Symmetry sectors of the t–J model on a star with three arms

The bonds ⟨ij⟩ are 1–2, 1–3, 1–4. N electrons, at most one to a site, hop with amplitude −t and interact by Σ J(Sᵢ·Sⱼ − nᵢnⱼ/4). Enclose the lowest eigenvalue E₀, and find its symmetry, for
  (a) N = 2; t = 1; J = 2
  (b) N = 2; t = 1; J = 6

The distance from E₀ to the levels of any other sector is rounded down.

(a) Label an empty site 0, and order the creation operators by site, ↑ before ↓. A symmetry relabels them, and reordering gives a sign. Take Sᶻ = 0, which every multiplet has. Split the 12 states by their signs under the site swap (2 3) and ↑ ↔ ↓. In a sector, the amplitudes of a few configurations fix the rest, and each row below gives Hψ at one of them.

Sector (+ +), on ↑↓00, ↑00↓, 0↑0↓: [[0, 0, 1], [0, 0, −2], [1, −1, 0]]. Each diagonal entry, less the sizes of the rest of its row, gives the start of a Gershgorin disc: −1, −2, −2. So no level is below −2.

Sector (+ −), on ↑↓00, ↑00↓, 0↑↓0, 0↑0↓: [[−2, 0, −1, −1], [0, −2, 0, −2], [−2, 0, 0, 0], [−1, −1, 0, 0]]. Its characteristic polynomial is x⁴ + 4x³ − x² − 10x + 4 = (x² + 2x − 4)(x² + 2x − 1). The factor x² + 2x − 4 first vanishes at −1 − √5 ≈ −3.24 and x² + 2x − 1 first vanishes at −1 − √2 ≈ −2.41. The lowest root is −1 − √5 ≈ −3.2361.

Sector (− +), on ↑↓00, 0↑↓0, 0↑0↓: [[0, 1, 1], [2, 0, 0], [1, 0, 0]]. Gershgorin's discs start at −2, −2, −1. So no level is below −2.

Sector (− −), on ↑↓00, 0↑0↓: [[−2, −1], [−1, 0]]. Gershgorin's discs start at −3, −1. So no level is below −3.

So E₀ = −1 − √5 ≈ −3.2361, in sector (+ −). Every level of the other sectors is at least 0.23 higher. Under ↑ ↔ ↓, total spin S has the sign (−1)^(N/2 − S), and only S = 0 and 1 occur. The spin is 0.

(b) Split the 12 states by their signs under the site swap (2 3) and ↑ ↔ ↓.

Sector (+ +), on ↑↓00, ↑00↓, 0↑0↓: [[0, 0, 1], [0, 0, −2], [1, −1, 0]]. Gershgorin's discs start at −1, −2, −2. So no level is below −2.

Sector (+ −), on ↑↓00, ↑00↓, 0↑↓0, 0↑0↓: [[−6, 0, −1, −1], [0, −6, 0, −2], [−2, 0, 0, 0], [−1, −1, 0, 0]]. Its polynomial is x⁴ + 12x³ + 31x² − 30x + 4 = (x² + 6x − 4)(x² + 6x − 1). The factor x² + 6x − 4 first vanishes at −3 − √13 ≈ −6.61 and x² + 6x − 1 first vanishes at −3 − √10 ≈ −6.16. The lowest root is −3 − √13 ≈ −6.6056.

Sector (− +), on ↑↓00, 0↑↓0, 0↑0↓: [[0, 1, 1], [2, 0, 0], [1, 0, 0]]. Gershgorin's discs start at −2, −2, −1. So no level is below −2.

Sector (− −), on ↑↓00, 0↑0↓: [[−6, −1], [−1, 0]]. Its polynomial is x² + 6x − 1. The lowest root is −3 − √10 ≈ −6.1623.

So E₀ = −3 − √13 ≈ −6.6056, in sector (+ −). Every level of the other sectors is at least 0.44 higher. The spin is 0.